At which order in the interaction does each density-matrix bound fail? The thiocyanate ion (NCS⁻), (12e, 10o)

The model geometry is linear, with these bond lengths in Å: C–S 1.66; C–N 1.18. H is the Coulomb Hamiltonian of 12 electrons in the 10 active orbitals of a ¹A₁ CASSCF/cc-pVTZ solution, with 9 inner orbitals (7 a₁, 1 b₁, 1 b₂) kept full. The orbitals listed are the canonical Hartree–Fock orbitals of this H. This finite model is defined by its integrals in double precision, and its lower bounds say nothing about the continuum.

Orbitals (C2v labels; main atomic weights):
1 (a₁): σ(C–N); N 2p 52%, C 2s 32%
2 (a₁): σ(C–S); S 3p 44%, C 2p 35%
3 (b₁), 4 (b₂): π(C–S, C–N); C 2p 46%, N 2p 38%
5 (b₁), 6 (b₂): nonbonding π; S 3p 77%, N 2p 21%
7 (b₁), 8 (b₂): π*(C–N); C 2p 53%, N 2p 40%
9 (a₁): σ*(C–S); S 3p 46%, C 2s 32%
10 (a₁): σ*(C–N); C 2p 32%, N 2p 23%, N 2s 19%

The determinant Φ with occupations |2222220000⟩ lies at −489.9369 hartree. E is H's lowest singlet eigenvalue, in millihartree (mEh) from there, and −E will be called the correlation energy. Now let F be Φ's Fock operator and H(λ) = F + λ(H − F), with integrals again in double precision. E(λ) is its lowest singlet eigenvalue minus ⟨Φ|H(λ)|Φ⟩. How do the lower bounds on E(λ)/λ² depend on λ?

Energy bounds are rounded outwards (lower ones down, upper ones up). The gaps and percentages that follow come from the printed numbers.

⟨H⟩ is linear in the one- and two-electron density matrices (the moments), so its minimum under conditions that every state obeys is a lower bound, here certified in interval arithmetic. The minimizing moments are called the optimum. With annihilators a, occupations n = a†a and their total N, ⟨B†B⟩ ≥ 0 for any linear combination B of monomials aa (D), a†a† (Q) or a†a (G). For aaa (T1) or a†aa (T2), the three-electron terms cancel in ⟨B†B + BB†⟩ ≥ 0. The moments are spin-invariant, and obey the sum rules ⟨X(N − 12)⟩ = ⟨XS_z⟩ = 0 for X = 1 or a†a.

The orbital energies are −713, −437, −289, −289, −127, −127, 554, 554, 637, 1388 mEh. As λ → 0, E/λ² tends to the MP2 energy. In it, moving electrons i,j → a,b gives −c(x² + y² − xy)/Δ, with the repulsion integrals x = (i,a|j,b) and y = (i,b|j,a), the rise Δ in orbital energies, and c = 1, 2 or 4 orderings of the indices. The largest terms are:
3,4 → 7,8: (3,7|4,8) = −97 and (3,8|4,7) = −12, so −4×(97² + 12² − 97×12)/1686 = −19.9
1,3 → 7,10: (1,7|3,10) = 23 and (1,10|3,7) = 91, so −4×(23² + 91² − 23×91)/2944 = −9.1
1,4 → 8,10: (1,8|4,10) = −23 and (1,10|4,8) = −91, so −4×(23² + 91² − 23×91)/2944 = −9.1
3,3 → 7,7: (3,7|3,7) = 122, so −122²/1686 = −8.8
4,4 → 8,8: (4,8|4,8) = 122, so −122²/1686 = −8.8
5,6 → 7,8: (5,7|6,8) = −50 and (5,8|6,7) = −5, so −4×(50² + 5² − 50×5)/1362 = −6.7
2,2 → 9,9: (2,9|2,9) = 112, so −112²/2148 = −5.8
From unrounded integrals, all terms add up to −138.58 (uncertified).

Bounds on E/λ², from above by the numerically exact full-CI state Ψ, with each gap as a share of that correlation energy. Pauli caps each spin orbital at one electron, and – was not solved.
λ | weight of Φ | upper | D+Pauli | DQ | DG | DQG | DQG+T1 | DQG+T1+T2
1/32 | 0.99993 | −138.57 | −222928 (160778%) | −777 (461%) | −157.30 (14%) | −147.17 (6.2%) | −142.03 (2.5%) | –
1/16 | 0.99973 | −138.58 | −112854 (81336%) | −778 (461%) | −157.49 (14%) | −147.24 (6.2%) | −142.06 (2.5%) | –
1/8 | 0.9989 | −138.6242 | −57743 (41554%) | −780 (463%) | −157.95 (14%) | −147.45 (6.4%) | −142.19 (2.6%) | −138.6291 (0.0035%)
1/4 | 0.9956 | −138.8625 | −30045 (21537%) | −787 (467%) | −159.2 (15%) | −148.19 (6.7%) | −142.74 (2.8%) | −138.8905 (0.020%)
1/2 | 0.9819 | −140.0303 | −15959 (11297%) | −810 (478%) | −162.9 (16%) | −150.93 (7.8%) | −144.99 (3.5%) | −140.1978 (0.12%)
1 | 0.918 | −146.285 | −8647 (5811%) | −939 (542%) | −177.6 (21%) | −162.77 (11%) | −155.43 (6.3%) | −147.377 (0.75%)
2 | 0.212 | −215.01 | −4747 (2108%) | −1486 (591%) | −282.4 (31%) | −249.9 (16%) | −239.8 (12%) | −223.66 (4.0%)
−1/2 | 0.9821 | −140.1152 | −25461 (18071%) | −899 (542%) | −159.26 (14%) | −150.89 (7.7%) | −145.51 (3.9%) | −140.3090 (0.14%)
−1 | 0.920 | −144.777 | −14224 (9725%) | −2105 (1354%) | −186.8 (29%) | −173.2 (20%) | −160.78 (11%) | −146.649 (1.3%)
seconds at λ = 1 | – | – | 0.2 | 0.2 | 0.3 | 0.3 | 0.9 | 8.1

If a gap in E goes as λᵖ, then doubling λ multiplies the gap in E/λ² by 2ᵖ⁻².
conditions | λ | p
D+Pauli | 1/32 to 1/16 | 2 + log₂(112715.42/222789.43) = 1.0
DQ | 1/32 to 1/16 | 2 + log₂(639.42/638.43) = 2.0
DG | 1/32 to 1/16 | 2 + log₂(18.91/18.73) = 2.0
DQG | 1/32 to 1/16 | 2 + log₂(8.66/8.60) = 2.0
DQG+T1 | 1/32 to 1/16 | 2 + log₂(3.48/3.46) = 2.0
DQG+T1+T2 | 1/8 to 1/4 | 2 + log₂(0.0280/0.0049) = 4.5
To judge by these couplings: D+Pauli fails already at first order; DQ, DG, DQG and DQG+T1 get the second-order (MP2) term wrong; DQG+T1+T2 has an error that falls much faster than λ².

An eigenvalue is the least value of a condition's mean square over B with coefficients of norm 1. These are uncertified, like the moments below (– if above −10⁻⁵).
λ | 1/8 | 1/4 | 1/2 | 1 | 2 | −1/2 | −1
G at the DQ optimum | −0.044 | −0.17 | −0.55 | −1.6 | −2.7 | −0.54 | −2.7
T1 at the DQG optimum | −0.00005 | −0.00022 | −0.0011 | −0.0074 | −0.052 | −0.00082 | −0.012
T2 at the DQG optimum | −0.00010 | −0.00042 | −0.0019 | −0.010 | −0.12 | −0.0017 | −0.017

At λ = 1/4, the DQ optimum violates G, for example on orbital 9 [σ*(C–S)]. For B = a†₉↑a₉↓, B†B = (1−n₉↑)n₉↓ = n₉↓ − n₉↑n₉↓ has the rounded mean 0.000 in Ψ, but −0.003 in that optimum.

At λ = 1/4, the DQG optimum violates T1, for example on orbitals 1 [σ(C–N)], 2 [σ(C–S)] and 10 [σ*(C–N)]. For B = a₁₀↑a₂↑a₁↑ (braces are anticommutators), {B†, B} = n₁↑n₂↑n₁₀↑ + (1−n₁↑)(1−n₂↑)(1−n₁₀↑) = 1 − n₁↑ − n₂↑ − n₁₀↑ + n₁↑n₂↑ + n₁↑n₁₀↑ + n₂↑n₁₀↑ has the mean 0.00003 in Ψ, but −0.00007 in that optimum.

At λ = 1/4, the DQG optimum violates T2, for example on orbitals 1 [σ(C–N)], 2 [σ(C–S)], 9 [σ*(C–S)] and 10 [σ*(C–N)]. Take B₁ = a†₂↓a₁₀↑a₉↑, B₂ = a†₉↓a₁₀↑a₂↑ and B₃ = a†₉↓a₁₀↑a₁↑.
rounded mean of | Ψ | DQG
{B₁†, B₁} = (1−n₂↓)n₉↑n₁₀↑ + n₂↓(1−n₉↑)(1−n₁₀↑) = n₂↓ − n₂↓n₉↑ − n₂↓n₁₀↑ + n₉↑n₁₀↑ | 0.99856 | 0.99890
{B₂†, B₂} = n₂↑(1−n₉↓)n₁₀↑ + (1−n₂↑)n₉↓(1−n₁₀↑) | 0.00054 | 0.00044
{B₃†, B₃} = n₁↑(1−n₉↓)n₁₀↑ + (1−n₁↑)n₉↓(1−n₁₀↑) | 0.00021 | 0.00011
{B₁†, B₂} = −[n₁₀↑ + (1−n₁₀↑)]a†₉↑a†₉↓a₂↓a₂↑ = −a†₉↑a†₉↓a₂↓a₂↑ | 0.01394 | 0.01712
{B₁†, B₃} = −[n₁₀↑ + (1−n₁₀↑)]a†₉↑a†₉↓a₂↓a₁↑ = −a†₉↑a†₉↓a₂↓a₁↑ | −0.00289 | 0.00023
{B₂†, B₃} = [(1−n₉↓)n₁₀↑ − n₉↓(1−n₁₀↑)]a†₂↑a₁↑ = −(n₉↓ − n₁₀↑)a†₂↑a₁↑ | −0.00027 | −0.00025
For B = B₁ − 37B₂ − 40B₃, the last column gives ⟨B†B + BB†⟩ = 0.99890 + 1369×0.00044 + 1600×0.00011 − 74×0.01712 − 80×0.00023 − 2960×0.00025 = −0.24802, against 0.47426 in Ψ.

At λ = 2, the DQ optimum violates G, for example on orbitals 3, 4 [π(C–S, C–N)] and 7, 8 [π*(C–N)]. Take B₁ = a†₃↑a₇↓ and B₂ = a†₄↑a₈↓.
rounded mean of | Ψ | DQ
B₁†B₁ = (1−n₃↑)n₇↓ = n₇↓ − n₃↑n₇↓ | 0.220 | 0.043
B₂†B₂ = (1−n₄↑)n₈↓ = n₈↓ − n₄↑n₈↓ | 0.220 | 0.043
B₁†B₂ = a†₇↓a₃↑a†₄↑a₈↓ = −a†₄↑a†₇↓a₈↓a₃↑ | −0.144 | −0.496
In the last column the cross term's size exceeds the Cauchy–Schwarz limit √(0.043×0.043) = 0.043. For B = B₁ + B₂, ⟨B†B⟩ = 0.043 + 0.043 − 2×0.496 = −0.906, against 0.152 in Ψ.

At λ = −1, the DG optimum violates Q, for example on orbitals 3, 4 [π(C–S, C–N)] and 7, 8 [π*(C–N)]. Take B₁ = a†₇↑a†₈↑ and B₂ = a†₃↑a†₄↑.
rounded mean of | Ψ | DG
B₁†B₁ = (1−n₇↑)(1−n₈↑) = 1 − n₇↑ − n₈↑ + n₇↑n₈↑ | 0.944 | 0.907
B₂†B₂ = (1−n₃↑)(1−n₄↑) = 1 − n₃↑ − n₄↑ + n₃↑n₄↑ | 0.004 | 0.001
B₁†B₂ = a₈↑a₇↑a†₃↑a†₄↑ = a†₃↑a†₄↑a₈↑a₇↑ | −0.057 | −0.071
In the last column the cross term's size exceeds the Cauchy–Schwarz limit √(0.907×0.001) = 0.030. For B = B₁ + 8B₂, ⟨B†B⟩ = 0.907 + 64×0.001 − 16×0.071 = −0.165, against 0.288 in Ψ.

The DQ gap is 25 times the DG gap with repulsion (λ = 1), and 47 times it with attraction (λ = −1).